The magnetization curve of the spin-(½, 2) XXZ chain with single-ion anisotropy

Each cell n ∈ ℤ has spins aₙ and bₙ of lengths ½ and 2 (ħ = 1), and

H = H₀ − h Sᶻ_total, with H₀ = Σₙ [aˣₙbˣₙ + aʸₙbʸₙ + bˣₙaˣₙ₊₁ + bʸₙaʸₙ₊₁ + 3 (aᶻₙbᶻₙ + bᶻₙaᶻₙ₊₁) + (bᶻₙ)²].

Bound M, the ground state's Sᶻ per cell, for h ≥ 0.

Bounds on energies, M and h are rounded outwards (lower ones down, upper ones up). Widths come from the printed bounds.

Let e(h) be the ground-state energy per cell. At h = 9, the translates of

K = 0.9 (aˣ₁bˣ₁ + aʸ₁bʸ₁) + 0.1 (aˣ₂bˣ₂ + aʸ₂bʸ₂) + bˣ₁aˣ₂ + bʸ₁aʸ₂ + 0.9 aᶻ₁bᶻ₁ + 2.1 aᶻ₂bᶻ₂ + 3 bᶻ₁aᶻ₂ + 0.2 (bᶻ₁)² + 0.8 (bᶻ₂)² − 1.7 aᶻ₁ − 7.3 aᶻ₂ − 7.6 bᶻ₁ − 1.4 bᶻ₂

add up to H. The lowest sectors of K begin at −14.230 for total Sᶻ = 1 (16 states), −15.72851 for 2 (12), −15.724 for 3 (8) and −15.538 for 4 (4). So e(9) ≥ −15.7286.

Below, L ≤ e comes in the same way from clusters of up to seven spins, with optimized weights. These are separate certificates, which are not printed, and L(9) = −15.72032 improves on the bound from K. A matrix-product state with ⟨H₀⟩ ≤ ε and magnetization m (both rounded safely) gives e ≤ U = ε − hm, rounded up. Reversing all spins shows that M ≥ 0 for h > 0. A ground state at h is a trial state at h′, so (h′ − h)M ≤ U(h) − L(h′), and the best h′ on each side gives the last column. A cluster certificate proves M = 2.5 for h > 12.606.

h | ε | m | U | L | proved M
0 | −2.6306 | 0.5 | −2.6306 | −2.651 | within ±1.09
1 | −2.22028 | 1.5 | −3.72028 | −3.72043 | 1.06 to 1.51
2 | −2.22028 | 1.5 | −5.22028 | −5.22035 | 1.49985 to 1.50001
3 | −2.22028 | 1.5 | −6.72028 | −6.72033 | 1.49993 to 1.50001
4 | −2.22028 | 1.5 | −8.22028 | −8.22031 | 1.49996 to 1.50001
5 | −2.22028 | 1.5 | −9.72028 | −9.72031 | 1.49997 to 1.50001
6 | −2.22028 | 1.5 | −11.22028 | −11.22031 | 1.49998 to 1.50002
7 | −2.22028 | 1.5 | −12.72028 | −12.72031 | 1.49999 to 1.50002
8 | −2.22028 | 1.5 | −14.22028 | −14.22031 | 1.49999 to 1.50003
9 | −2.22028 | 1.5 | −15.72028 | −15.72032 | 1.49999 to 1.50005
10 | −2.22028 | 1.5 | −17.22028 | −17.22034 | 1.49999 to 1.50010
11 | −2.22028 | 1.5 | −18.72028 | −18.72038 | 1.499 to 1.548
12 | 1.5736 | 1.8194 | −20.2592 | −20.2679 | 1.53 to 2.25
13 | 10 | 2.5 | −22.5 | −22.5 | 2.5

The trial energy −2.22028 − 1.5h exceeds L(2) by at most 0.00007 and L(10) by at most 0.00006, so 1.5 − 0.00007/(h − 2) ≤ M ≤ 1.5 + 0.00006/(10 − h) in between. For 3.5 ≤ h ≤ 8.5, this keeps M within 1.49995 to 1.50004, where 3/2 is 3/5 of saturation. The trial state at h = 1 has, averaged over n, ⟨aᶻₙ⟩ = −0.476, ⟨bᶻₙ⟩ = 1.976, ⟨aˣₙbˣₙ + aʸₙbʸₙ⟩ = −0.218, ⟨bˣₙaˣₙ₊₁ + bʸₙaʸₙ₊₁⟩ = −0.218, ⟨aᶻₙbᶻₙ⟩ = −0.952, ⟨bᶻₙaᶻₙ₊₁⟩ = −0.952 and ⟨(bᶻₙ)²⟩ = 3.928.

At h = 6, the rows 3 and 9 give (−6.72033 + 11.22028)/3 ≤ M ≤ (−11.22028 + 15.72032)/3. That interval depends on the cluster (a run of sites in the order a₁, b₁, a₂, …) as follows. The row a₁…b₂ beats the −15.7286 of K on the same cluster, because K has simple weights in place of the optimal ones.

best of up to three clusters of each length, by the sum of both L | L(3) | L(9) | M(6) | width, as a part of saturation | time
b₁a₂b₂ | −6.758 | −15.908 | 1.487 to 1.563 | 3.0% | 0.03 s
a₁…b₂ | −6.7243 | −15.7243 | 1.4986 to 1.5014 | 0.11% | 0.08 s
b₁…b₃ | −6.72044 | −15.72057 | 1.49994 to 1.50010 | 0.0064% | 0.1 s
a₁…b₃ | −6.72043 | −15.72041 | 1.49995 to 1.50005 | 0.0040% | 0.7 s
first table (up to 7 spins) | −6.72033 | −15.72032 | 1.49998 to 1.50002 | 0.0016% | 2 s

The rounded table can't prove an exactly flat plateau, but it limits how wide one can be. A state of magnetization M has ⟨H₀⟩ ≥ L + hM for every row of the first table. To be a ground state it must lie at or below every trial energy, which is possible only between the fields listed here for chosen values of M.

M | ⟨H₀⟩ ≥ | lowest h | highest h
1/2 | −2.651 | 0 | (−2.22028 + 2.651)/(1.5 − 0.5) ≤ 0.44
3/2 | −2.22031 | (−2.22031 + 2.6306)/(1.5 − 0.5) ≥ 0.41 | (1.5736 + 2.22031)/(1.8194 − 1.5) ≤ 11.88